Effective mass along ∇y from the ground state's density, in an orthorhombic lattice with space group P222₁

In the infinite continuum, H = −∇² + (∇²√ρ)/√ρ has ground state √ρ, where

ρ = 1 + 0.15 C₁ − 0.4 C₂ − 0.25 C₃ − 0.2 C₄
C₁ = cos x
C₂ = cos x cos y
C₃ = sin x cos z
C₄ = sin y sin z

The coordinates are the phases of the reciprocal basis vectors, in which ∇² = ∂x² + 1.5∂y² + 2∂z². For small k along ∇y the lowest band is φ|k|². Bound φ = m/m*, which is also a mean-field condensate's superfluid fraction at this density.

Bounds are rounded outwards (lower ones down, upper ones up). Percentages come from the printed numbers.

For periodic u, the state √ρ exp(iκ(y + u)) has energy κ²J, where J = ⟨ρ|∇(y + u)|²⟩ is a mean over the cell. The best u is exact to order κ², so φ = min J/1.5. Subdividing the cell proves 0.39 ≤ ρ ≤ 1.61, so φ ≥ 0.39. By Cauchy–Schwarz, any conserved current also gives a lower bound. A uniform one gives φ ≥ 1/⟨1/ρ⟩ ≥ 0.91, and straight streamlines (Leggett) the mean of each line's harmonic mean, φ ≥ 0.94. At fixed y, ρ averages to 1, so no u(y) improves on φ ≤ 1.

Any u has a residual r = ∇·ρ∇(y + u), and correcting it would lower J by exactly ⟨r (−∇·ρ∇)⁻¹ r⟩. Replacing ρ there by its extremes puts the minimum between J − R/0.39 and J − R/1.61, where R = ⟨r (−∇²)⁻¹ r⟩. These twelve waves are needed, with −∇²f = tf:

wave | t | mean square
f₁ = cos x sin y | 2.5 | 1/4
f₂ = cos y sin z | 3.5 | 1/4
f₃ = sin y | 1.5 | 1/2
f₄ = cos x sin z | 3 | 1/4
f₅ = cos x cos y sin z | 4.5 | 1/8
f₆ = cos 2x sin y | 5.5 | 1/4
f₇ = sin 2y | 6 | 1/2
f₈ = sin 2x sin y cos z | 7.5 | 1/8
f₉ = cos x cos 2y sin z | 9 | 1/8
f₁₀ = cos 2x sin 2y | 10 | 1/4
f₁₁ = sin x cos y sin 2z | 10.5 | 1/8
f₁₂ = sin 2y cos 2z | 14 | 1/4

∇y·∇C₁ = 0, ∇y·∇C₂ = −1.5 f₁, ∇y·∇C₃ = 0 and ∇y·∇C₄ = 1.5 f₂. So u = 0 has r = 0.6 f₁ − 0.3 f₂ and R = 0.6²×(1/4)/2.5 + 0.3²×(1/4)/3.5 ≈ 0.04243, giving 0.927 ≤ φ ≤ 0.983, which gains nothing from below. Next vary u in f₁ and f₂.

−∇·(C₁∇f₁) = (3/4) f₃ + (7/4) f₆
−∇·(C₂∇f₁) = (3/4) f₇ + (5/4) f₁₀
−∇·(C₃∇f₁) = (7/4) f₈
−∇·(C₄∇f₁) = (1/2) f₄ − 2 f₉
−∇·(C₁∇f₂) = (7/2) f₅
−∇·(C₂∇f₂) = f₄ + (5/2) f₉
−∇·(C₃∇f₂) = (11/4) f₁₁
−∇·(C₄∇f₂) = (3/4) f₇ − (7/4) f₁₂

With coefficients c₁ and c₂, J = 1.5 − 0.3 c₁ + 0.15 c₂ + 0.625 c₁² + 0.875 c₂². Near its minimum, u = 0.24 f₁ − 0.09 f₂ has J ≈ 1.45759 and
r = 0.015 f₂ − 0.027 f₃ − 0.012 f₄ + 0.04725 f₅ − 0.063 f₆ + 0.0585 f₇ + 0.105 f₈ − 0.186 f₉ + 0.12 f₁₀ − 0.061875 f₁₁ + 0.0315 f₁₂.
Then R ≈ 0.001886 (its largest parts being 25% from f₉, 19% from f₁₀ and 15% from f₇), so 0.9685 ≤ φ ≤ 0.9710. The best u has the symmetry of ∇y·∇ρ, and all such waves up to a cutoff give:

symmetrized waves in u | J/1.5 ≤ | φ ≥ | φ ≤ | width/(1 − φ) | time
5 with t ≤ 3.5 | 0.9716 | 0.9687 | 0.9709 | 7.4% | 1 ms
11 with t ≤ 7 | 0.9712 | 0.9692 | 0.9707 | 5.1% | 1 ms
26 with t ≤ 12 | 0.97040 | 0.97021 | 0.97035 | 0.47% | 6 ms
58 with t ≤ 20.5 | 0.970324 | 0.970299 | 0.970318 | 0.064% | 2 ms
130 with t ≤ 35.5 | 0.97031242 | 0.97031125 | 0.97031214 | 0.0030% | 7 ms

So 1.03059619 ≤ m*/m ≤ 1.03059715. Second order in ρ − 1 gives 1 − 0.04243/1.5, which is provably too high, by about 4.7% of 1 − φ. Along ∇x, φ lies in [0.9658, 0.9659], so that direction is heavier. Along ∇z, φ lies in [0.9832, 0.9833], so that direction is lighter.

Changing the modulation gives:

ρ | second order | certified φ
1 + 0.075 C₁ − 0.2 C₂ − 0.125 C₃ − 0.1 C₄ | 0.9929 | [0.9928, 0.9929]
1 − 0.4 C₂ − 0.25 C₃ − 0.2 C₄ | 0.9717 | [0.9707, 0.9708]
1 + 0.15 C₁ − 0.25 C₃ − 0.2 C₄ | 0.9957 | [0.9956, 0.9957]
1 + 0.15 C₁ − 0.4 C₂ − 0.2 C₄ | 0.9717 | [0.9704, 0.9705]
1 + 0.15 C₁ − 0.4 C₂ − 0.25 C₃ | 0.9760 | [0.9749, 0.9750]